Tsirelson's bound for a Bell operator with 6 + 4 observables

Hermitian operators Aᵢ on one system and Bⱼ on another all square to 1. Let E₀ be the least mean of H over all such operators and all states. Does the bound for numbers ±1 still hold?
  (a) H = A₁(2B₁ + B₂) + A₂(B₁ + B₂ + B₃) + A₃(2B₁ + B₂ − B₄) + A₄(2B₂ − B₃ + B₄) + A₅(B₂ + B₃ − B₄) + A₆(B₂ + B₄)
  (b) H = A₁(3B₁ + 2B₂) + A₂(3B₁ − 3B₂ − 2B₃) + A₃(3B₁ − 3B₂ − 2B₄) + A₄(2B₂ − B₃ + 2B₄) + A₅(2B₂ − B₃ − 3B₄) + A₆(3B₂ − B₄)
  (c) H = A₁(2B₁ + 3B₂) + A₂(B₁ − B₂ − 2B₃) + A₃(2B₁ − 2B₂ − B₄) + A₄(B₂ + B₃ − B₄) + A₅(2B₂ − B₃ + B₄) + A₆(B₂ + B₄)

Bounds are rounded outwards (lower ones down, upper ones up). Percentages come from the rounded numbers as printed.

(a) Write H = Σ AᵢCᵢ. With numbers ±1, the best A's give −Σ|Cᵢ|, and B₁ = 1 loses nothing. The signs of the B's give Σ|Cᵢ| = 13 for ++++, 13 for +++−, 13 for ++−+, 11 for ++−−, 5 for +−++, 11 for +−+−, 5 for +−−+, 9 for +−−−. So classically H ≥ −13.

For operators, with braces for anticommutators,
  C₁² = 5 + 2{B₁, B₂}
  C₂² = 3 + {B₁, B₂} + {B₁, B₃} + {B₂, B₃}
  C₃² = 6 + 2{B₁, B₂} − 2{B₁, B₄} − {B₂, B₄}
  C₄² = 6 − 2{B₂, B₃} + 2{B₂, B₄} − {B₃, B₄}
  C₅² = 3 + {B₂, B₃} − {B₂, B₄} − {B₃, B₄}
  C₆² = 2 + {B₂, B₄}
Weights are chosen roughly in proportion to 1/√⟨Cᵢ²⟩ at a numerical minimum of ⟨H⟩. The anticommutators cancel or fit into squares: W = 2C₁² + 3C₂² + 2C₃² + 3C₄² + 3C₅² + 5C₆² = 68 + 11{B₁, B₂} + 3{B₁, B₃} − 4{B₁, B₄} + 6{B₂, B₄} − 6{B₃, B₄} = 108 − [(1/7)(−3B₁ + 7B₃ + 6B₄)² + (1/11)(−11B₁ + 11B₂ − 6B₄)² + (1/35)(5B₁ + 4B₄)² + (7/55)B₄²] ≤ 108. As ⟨AᵢCᵢ⟩² ≤ ⟨Cᵢ²⟩, Cauchy–Schwarz gives ⟨H⟩² ≤ (1/2 + 1/3 + 1/2 + 1/3 + 1/3 + 1/5)·108 = 1188/5, and E₀ ≥ −15.4143.

In a singlet, spin components along unit vectors a and b have the mean product −a·b, so an Aᵢ along Cᵢ gives minus its length. With Pauli matrices Z and X, take B₁ = Z, B₂ = (4/5)Z + (3/5)X, B₃ = (4/5)Z − (3/5)X, B₄ = −(3/5)Z + (4/5)X. Then
  C₁ = (14/5)Z + (3/5)X, of length √205/5
  C₂ = (13/5)Z, of length 13/5
  C₃ = (17/5)Z − (1/5)X, of length √290/5
  C₄ = (1/5)Z + (13/5)X, of length √170/5
  C₅ = (11/5)Z − (4/5)X, of length √137/5
  C₆ = (1/5)Z + (7/5)X, of length √2
and ⟨H⟩ ≤ −15.2322, which breaks the classical bound.

Hence −15.4143 ≤ E₀ ≤ −15.2322, a gap of 8.2% of the trial state's violation of the classical bound (15.2322 − 13 = 2.2322).

(b) The signs of the B's give Σ|Cᵢ| = 16 for ++++, 18 for +++−, 16 for ++−+, 20 for ++−−, 20 for +−++, 20 for +−+−, 22 for +−−+, 24 for +−−−. So classically H ≥ −24.

For operators,
  C₁² = 13 + 6{B₁, B₂}
  C₂² = 22 − 9{B₁, B₂} − 6{B₁, B₃} + 6{B₂, B₃}
  C₃² = 22 − 9{B₁, B₂} − 6{B₁, B₄} + 6{B₂, B₄}
  C₄² = 9 − 2{B₂, B₃} + 4{B₂, B₄} − 2{B₃, B₄}
  C₅² = 14 − 2{B₂, B₃} − 6{B₂, B₄} + 3{B₃, B₄}
  C₆² = 10 − 3{B₂, B₄}
Then W = 5C₁² + 2C₂² + 2C₃² + 5C₄² + 3C₅² + 5C₆² = 290 − 6{B₁, B₂} − 12{B₁, B₃} − 12{B₁, B₄} − 4{B₂, B₃} − {B₂, B₄} − {B₃, B₄} = 339 − [(1/2)(6B₁ + 2B₂ + 4B₃ + B₄)² + 9(B₁ + B₄)² + (B₃ − B₄)² + (1/2)B₄²] ≤ 339. So ⟨H⟩² ≤ (1/5 + 1/2 + 1/2 + 1/5 + 1/3 + 1/5)·339 = 3277/5, and E₀ ≥ −25.6008.

Take B₁ = Z, B₂ = −(1/2)Z − (√3/2)X, B₃ = −Z, B₄ = −Z. Then
  C₁ = 2Z − √3 X, of length √7
  C₂ = (13/2)Z + (3√3/2)X, of length 7
  C₃ = (13/2)Z + (3√3/2)X, of length 7
  C₄ = −2Z − √3 X, of length √7
  C₅ = 3Z − √3 X, of length 2√3
  C₆ = −(1/2)Z − (3√3/2)X, of length √7
and ⟨H⟩ = −14 − 2√3 − 3√7 ≤ −25.4013, which breaks the classical bound.

Hence −25.6008 ≤ E₀ ≤ −25.4013, a gap of 14% of the trial state's violation of the classical bound (25.4013 − 24 = 1.4013).

(c) The signs of the B's give Σ|Cᵢ| = 13 for ++++, 11 for +++−, 15 for ++−+, 11 for ++−−, 7 for +−++, 13 for +−+−, 11 for +−−+, 15 for +−−−. So classically H ≥ −15.

For operators,
  C₁² = 13 + 6{B₁, B₂}
  C₂² = 6 − {B₁, B₂} − 2{B₁, B₃} + 2{B₂, B₃}
  C₃² = 9 − 4{B₁, B₂} − 2{B₁, B₄} + 2{B₂, B₄}
  C₄² = 3 + {B₂, B₃} − {B₂, B₄} − {B₃, B₄}
  C₅² = 6 − 2{B₂, B₃} + 2{B₂, B₄} − {B₃, B₄}
  C₆² = 2 + {B₂, B₄}
Then W = 2C₁² + 2C₂² + 2C₃² + 4C₄² + 2C₅² + 3C₆² = 86 + 2{B₁, B₂} − 4{B₁, B₃} − 4{B₁, B₄} + 4{B₂, B₃} + 7{B₂, B₄} − 6{B₃, B₄} = 110 − [(2B₁ − B₂ + 2B₃ + 2B₄)² + (−2B₂ + B₃ + 2B₄)² + (B₂ − B₄)²] ≤ 110. So ⟨H⟩² ≤ (1/2 + 1/2 + 1/2 + 1/4 + 1/2 + 1/3)·110 = 1705/6, and E₀ ≥ −16.8573.

Take B₁ = Z, B₂ = X, B₃ = −Z, B₄ = (3/5)Z + (4/5)X. Then
  C₁ = 2Z + 3X, of length √13
  C₂ = 3Z − X, of length √10
  C₃ = (7/5)Z − (14/5)X, of length 7√5/5
  C₄ = −(8/5)Z + (1/5)X, of length √65/5
  C₅ = (8/5)Z + (14/5)X, of length 2√65/5
  C₆ = (3/5)Z + (9/5)X, of length 3√10/5
and ⟨H⟩ = −7√5/5 − 8√10/5 − √13 − 3√65/5 ≤ −16.6330, which breaks the classical bound.

Hence −16.8573 ≤ E₀ ≤ −16.6330, a gap of 14% of the trial state's violation of the classical bound (16.633 − 15 = 1.633).